112 electrons in a three-dimensional parabolic dot

N = 112 electrons have H = Σ½(pᵢ² + rᵢ²) + ΣV(rᵢⱼ) on ℝ³, in oscillator units, with V = 4/r for each of 6216 pair distances r. This is Hooke's atom with ω = 1/16 in atomic units. E is the ground-state energy.

Bounds are rounded outwards (lower ones down, upper ones up). Gaps come from the printed numbers.

Filling shells gives 2 × 1.5 + 6 × 2.5 + 12 × 3.5 + 20 × 4.5 + 30 × 5.5 + 42 × 6.5 = 588 for V = 0, of which 586.5 is internal. Keeping fractions x of the internal kinetic energy and y of the trap leaves 586.5√(xy).

Tangent: convexity in r² gives 1/r ≥ 3/(2 × 7.75) − r²/(2 × 7.75³). Over 6216 pairs that uses 112 × 4/7.75³ = 0.96244 of the trap, so E ≥ 1.5 + 586.5√0.03756 + 37296/7.75, at least 4927.55.

Pairs: give them 0.8 of the kinetic energy and 0.99 of the trap, as 1.6p²/112 + 0.99r²/224 + 4/r each. Its levels are certified to be at least 0.7953 if even and 0.7958 if odd, and the Young diagram [2⁵⁶] allows the most even pairs, (6216 − 3024)/2 = 1596. So E ≥ 1.5 + 586.5√(0.2 × 0.01) + 1596 × 0.7953 + 4620 × 0.7958 ≥ 4973.62. Giving them everything, as Hall and Post do, yields 4974.58, which is better.

Onsager: centre a countercharge 112 on the centre of mass, ρ = 0, filling a ball of radius 7.7. Its potential is at least 168(1 − ρ²/177.87)/7.7, and its self-energy is 7526.4/7.7. Spreading each electron in a ball of radius 7.7/∛112 costs at most 0.9∛112/7.7. As field energy is positive, ΣV + 0.98131 × ½Σρᵢ² ≥ 4 × (1466.182 − 63.102) up to rounding, so E ≥ 1.5 + 586.5√0.01869 + 5612.320, at least 5694.00.

From above, take the closed-shell determinant at internal frequency Ω. By relative quanta q, with 1/r in units of √(Ω/2π):
q | pairs | ⟨1/r⟩ | product
0 | 24311/128 | 2 | 379.8594
1 | 68859/64 | 4/3 | 1434.5625
2 | 60627/128 | 7/6 | 552.5898
3 | 24465/16 | 1 | 1529.0625
4 | 30975/64 | 11/12 | 443.6523
5 | 39249/32 | 5/6 | 1022.1094
6 | 19943/64 | 25/32 | 243.4448
7 | 10017/16 | 35/48 | 456.5039
8 | 15435/128 | 133/192 | 83.5309
9 | 10395/64 | 21/32 | 106.5894
10 | 2079/128 | 161/256 | 10.2148
The sum is 6262.1197, so the energy is 1.5 + 293.25(Ω + 1/Ω) + 9992.8973√Ω, and Ω = 0.15 gives E ≤ 5870.72.

Relative to the shift 5870.72 − 588, the gaps are 18% for the tangent, 17% for pairs and 3.3% for Onsager, so 5694.00 ≤ E ≤ 5870.72.

For other N:
N | free | tangent point | tangent bound | radius | Onsager | Ω | upper
56 | 238 | 6.2 | 1549.81 | 6.15 | 1757.29 | 0.19 | 1837.40
111 | 581.5 | 7.7 | 4854.74 | 7.7 | 5608.65 | 0.15 | 5783.43
113 | 595.5 | 7.75 | 5001.69 | 7.75 | 5780.23 | 0.15 | 5959.30
224 | 1484 | 9.7 | 15650.94 | 9.7 | 18319.00 | 0.12 | 18730.21